Barta bounds for the 5gδ level of OB¹²⁺ at R = 1.5

An electron in ℝ³ has H = −½Δ − 8/r_A − 5/r_B in atomic units, with A and B fixed 1.5 apart. With ξ = (r_A+r_B)/1.5 and η = (r_B−r_A)/1.5, 5gδ is ρ²e^(2iφ)f(ξ)g(η), in cylindrical ρ and φ, where f has no node and g has 2 nodes. We enclose its energy E without any integral.

Bounds are rounded outwards (lower ones down, upper ones up). Gaps come from the printed bounds.

For E = −(8/9)p², 2r_Ar_B(H−E) acts on fg as the sum of
X = −(ξ²−1)∂² − 6ξ∂ + p²(ξ²−1) − 19.5ξ and Y = −(1−η²)∂² + 6η∂ + p²(1−η²) − 4.5η.
X's lowest eigenvalue α and Y's third β grow with p and cancel at 5gδ, so α + β ≥ 0 at some p proves E ≥ −(8/9)p². Barta's inequality, applied between the nodes, keeps them within the ranges of Xf/f and Yg/g for trial functions with the right numbers of nodes. These ratios have poles unless Xf and Yg vanish at the nodes.

From below, take p = 1.979, t = (ξ−1)/(ξ+1) in [0,1), and f = (ξ+1)^(1.927) e^(−1.979ξ)h(t). Then Xf/f has the term (3.958×4.927 − 19.5)ξ ≥ 0.001066, and the rest is −13.4081 − 7.5673t − [t(1−t)²h″ + (3 − 6.062t − 4.854t²)h′]/h. Put h = exp(∫v dt) with v = 0.755. That makes the rest
−15.6731 − 3.5605t + 4.8048t² − 0.5700t³,
whose turning and end values are −15.6731 at t = 0, −16.3650 at 0.40 and −14.9988 at 1. Adding the ξ term's 0.001066, α ≥ −16.364.
Put g = (η+0.288)(η−0.486)exp(∫v dη) with v = ℓ + (η+0.288)(η−0.486)(−0.027 − 0.006η), where ℓ ≈ 0.4492 + 0.3450η has the least degree that makes Yg vanish at −0.288 and 0.486. Then Yg/g = 3.9164 − 4.5η − 3.9164η² − (1−η²)(0.5564 + 0.2665η + 0.0819η² − 0.0236η³ − 0.0035η⁴ + 0.0003η⁵ + (4×10⁻⁵)η⁶) + 6η(0.4530 + 0.3512η − 0.0258η² − 0.006η³) − (−13.0074 − 2.0391η − 1.4147η² + 0.1056η³ + 0.024η⁴), the last bracket coming from differentiating the factor (η+0.288)(η−0.486). That is
16.3674 − 0.0096η + 0.0798η² + 0.0296η³ + 0.0255η⁴ − 0.0239η⁵ − 0.0036η⁶ + 0.0003η⁷ + (4×10⁻⁵)η⁸,
whose turning and end values are 16.4728 at η = −1, 16.3672 at 0.06 and 16.4657 at 1. So β ≥ 16.367, α + β ≥ 0.003, and E ≥ −(8/9)(1.979)² ≥ −3.482. Here and below, coefficients are shown rounded, but each step and value uses the exact ones.

From above, take p = 1.92, and f = (ξ+1)^(2.07) e^(−1.92ξ)h(t). Then Xf/f has the term (3.84×5.07 − 19.5)ξ ≤ −0.0312, and the rest is −14.159 − 8.425t − [t(1−t)²h″ + (3 − 5.54t − 5.14t²)h′]/h. Put h = exp(∫v dt) with v = 0.8. That makes the rest
−16.559 − 4.633t + 5.392t² − 0.64t³,
whose turning and end values are −16.559 at t = 0, −17.612 at 0.47 and −16.440 at 1. Adding the ξ term's −0.0312, α ≤ −16.47.
Put g = (η+0.29)(η−0.48)exp(∫v dη) with v ≈ 0.433 + 0.290η, which makes Yg vanish at −0.29 and 0.48. Then Yg/g = 3.686 − 4.5η − 3.686η² − (1−η²)(0.478 + 0.251η + 0.084η²) + 6η(0.433 + 0.290η) − (−13.186 − 1.842η − 1.161η²)
= 16.394 − 0.311η − 0.389η² + 0.251η³ + 0.084η⁴,
whose turning and end values are 16.149 at η = −1, 16.447 at −0.32, 16.030 at 0.999 and 16.030 at 1. So β ≤ 16.45, α + β ≤ −0.02, and E ≤ −(8/9)(1.92)² ≤ −3.27.

At p = 1.979, α's floor −16.364 becomes −20.98 without the coefficient 0.755. At p = 1.979, β's floor 16.367 becomes 14.51 with the node −0.288 at −0.338, 12.19 with the node −0.288 at −0.238, 11.09 with the node 0.486 at 0.436, 13.86 with the node 0.486 at 0.536, 16.30 without the coefficient −0.027 and 16.368 without the coefficient −0.006. A floor can rise here because the certificate's numbers were rounded. Without (ξ+1)^(1.927), Xf/f would fall like −7.626ξ and give no bound.

Tuning p, the nodes and the polynomials in the two exponents, of the listed degrees in t and η, gives these bounds on E. It starts from a fit to the finite-difference results below. The slack is how far the floors lie under α and β at the true p.
degrees | lower | upper | gap/(−E) | slack under α, β | time
0, 2 | −4.10 | −2.85 | 36% | 5, 0.07 | 60 ms
0, 3 | −4.09 | −2.86 | 35% | 5, 0.007 | 60 ms
1, 4 | −3.48 | −3.32 | 4.6% | 0.06, 0.001 | 60 ms
1, 5 | −3.48 | −3.32 | 4.6% | 0.06, 0.0001 | 70 ms
2, 6 | −3.4690 | −3.4643 | 0.14% | 0.02, 1×10⁻⁵ | 90 ms
3, 8 | −3.46677 | −3.46607 | 0.020% | 0.0005, <10⁻⁶ | 90 ms
4, 10 | −3.466709 | −3.466668 | 0.0012% | 0.0001, <10⁻⁶ | 0.1 s

Finite differences, uncertified, give E ≈ −3.46669 and α = −β ≈ −16.39, with g vanishing at η ≈ −0.288 and 0.485.